Which solvable potential comes closest to a Coulomb centre inside an attractive shell?

In the continuum in three dimensions, H = −½∇² + V(r) in atomic units, with V(r) = −1/r − 0.3e^(−(r − 6)²). With n radial nodes, bound the levels (n = 0, ℓ = 3), (n = 2, ℓ = 3), (n = 0, ℓ = 4) and (n = 3, ℓ = 0) by pointwise comparison with solvable potentials. Errors, in brackets, are relative to the binding energy.

Bounds are rounded outwards (lower ones down, upper ones up). Errors and the gap come from the printed numbers.

Let U be V plus the centrifugal term. If U − W ≥ c everywhere, min–max puts each level above c plus W's level, and U − W ≤ c puts it below. Each c is proved in interval arithmetic, for rounded parameters. Only some of the forms tried are listed. On each side the last is the best, leaving aside any that barely improves on a simpler one. Errors are measured from the middle of the node count's interval.

For n = 0, ℓ = 3, U = −1/r − 0.3e^(−(r − 6)²) + 6/r², and a validated node count gives −0.07150 < E < −0.07149.
- The Morse form, W = ½[α²b²(e^(−2α(r − s)) − 2e^(−α(r − s)))], has the level ½[−α²(b − n − ½)²] if b > n + ½, on the whole line, which only lowers it. With α = 0.33, s = 5.5 and b = 2.25: W = 0.275653125[e^(−0.66(r − 5.5)) − 2e^(−0.33(r − 5.5))] and U − W ≥ −0.033, tightest at r ≈ 2.0, 6.1 and 21. Adding ½[−(0.33·1.75)²] ≈ −0.1668 gives E ≥ −0.200 (180%).
- The oscillator form, W = ½[s(s − 1)/r² + b²r²], has the level ½[b(4n + 2s + 1)]. With s = 4 and b = 0.0111: W = 6/r² + 0.000061605r² and U − W ≤ −0.07464, tightest at r ≈ 20. Adding ½[0.0111·9] ≈ 0.04995 gives E ≤ −0.0246 (66%).
- The Coulomb form, W = ½[s(s − 1)/r² − b/r], has the level ½[−b²/(2n + 2s)²]. With s = 4 and b = 2: W = 6/r² − 1/r and U − W ≤ 0, tightest at r = 0 and ∞. Adding ½[−(2/8)²] ≈ −0.03125 gives E ≤ −0.0312 (56%).
- From above, the search found no gain from moving s away from 4 in the Coulomb and oscillator forms.
The gap is 236%. This is how far the two best curves lie from U:
r | 4.1 | 5.4 | 6.8 | 9.2 | 13
probability inside r | 2% | 15% | 50% | 85% | 98%
Morse, below | 0.319 | 0.120 | 0.100 | 0.134 | 0.036
Coulomb, above | 0.008 | 0.209 | 0.158 | 0.00001 | under 10⁻¹²

For n = 2, ℓ = 3, U = −1/r − 0.3e^(−(r − 6)²) + 6/r², and a validated node count gives −0.01793 < E < −0.01792.
- The Pöschl–Teller form, W = ½[α²s(s − 1)/sinh²(αr) − α²b(b + 1) sech²(αr)], has the level ½[−α²(b − s − 2n)²] if b > s + 2n. With α = 0.15, s = 3.91 and b = 8.01: W = 0.128003625/sinh²(0.15r) − 0.811913625 sech²(0.15r) and U − W ≥ −0.02941, tightest at r ≈ 6.1 and 23. Adding ½[−(0.15·0.1)²] ≈ −0.00011 gives E ≥ −0.0296 (65%).
- Oscillator, with s = 4 and b = 0.00163: W = 6/r² + 0.00000132845r² and U − W ≤ −0.02077, tightest at r ≈ 72. Adding ½[0.00163·17] ≈ 0.01386 gives E ≤ −0.0069 (62%).
- Pöschl–Teller, with α = 0.014, s = 4 and b = 17.2: W = 0.001176/sinh²(0.014r) − 0.03067792 sech²(0.014r) and U − W ≤ 0.00001, tightest at r ≈ 56 and ∞. Adding ½[−(0.014·9.2)²] ≈ −0.00829 gives E ≤ −0.0082 (54%).
- Coulomb, with s = 4 and b = 2: W = 6/r² − 1/r and U − W ≤ 0, tightest at r = 0 and ∞. Adding ½[−(2/12)²] ≈ −0.01389 gives E ≤ −0.0138 (23%).

For n = 0, ℓ = 4, U = −1/r − 0.3e^(−(r − 6)²) + 10/r², and a validated node count gives −0.020172 < E < −0.020171.
- The search found no useful lower bound of this kind.
- Oscillator, with s = 5 and b = 0.00611: W = 10/r² + 0.00001866605r² and U − W ≤ −0.05013, tightest at r ≈ 30. Adding ½[0.00611·11] ≈ 0.03361 gives E ≤ −0.0165 (18%).
- Pöschl–Teller, with α = 0.029, s = 5 and b = 11.5: W = 0.00841/sinh²(0.029r) − 0.060446875 sech²(0.029r) and U − W ≤ 0.00003, tightest at r ≈ 28 and ∞. Adding ½[−(0.029·6.5)²] ≈ −0.01777 gives E ≤ −0.0177 (12%).
- Coulomb, with s = 5 and b = 2: W = 10/r² − 1/r and U − W ≤ 0, tightest at r = 0 and ∞. Adding ½[−(2/10)²] ≈ −0.020000 gives E ≤ −0.02000 (0.85%).

For n = 3, ℓ = 0, U = −1/r − 0.3e^(−(r − 6)²), and a validated node count gives −0.03281 < E < −0.03280.
- The search found no useful lower bound of this kind.
- Coulomb, with s = 1 and b = 2: W = −1/r and U − W ≤ 0, tightest at r = 0 and ∞. Adding ½[−(2/8)²] ≈ −0.03125 gives E ≤ −0.0312 (4.9%).

By these comparisons, the step from (n = 0, ℓ = 3) up to (n = 2, ℓ = 3) is between 0.001 and 0.19.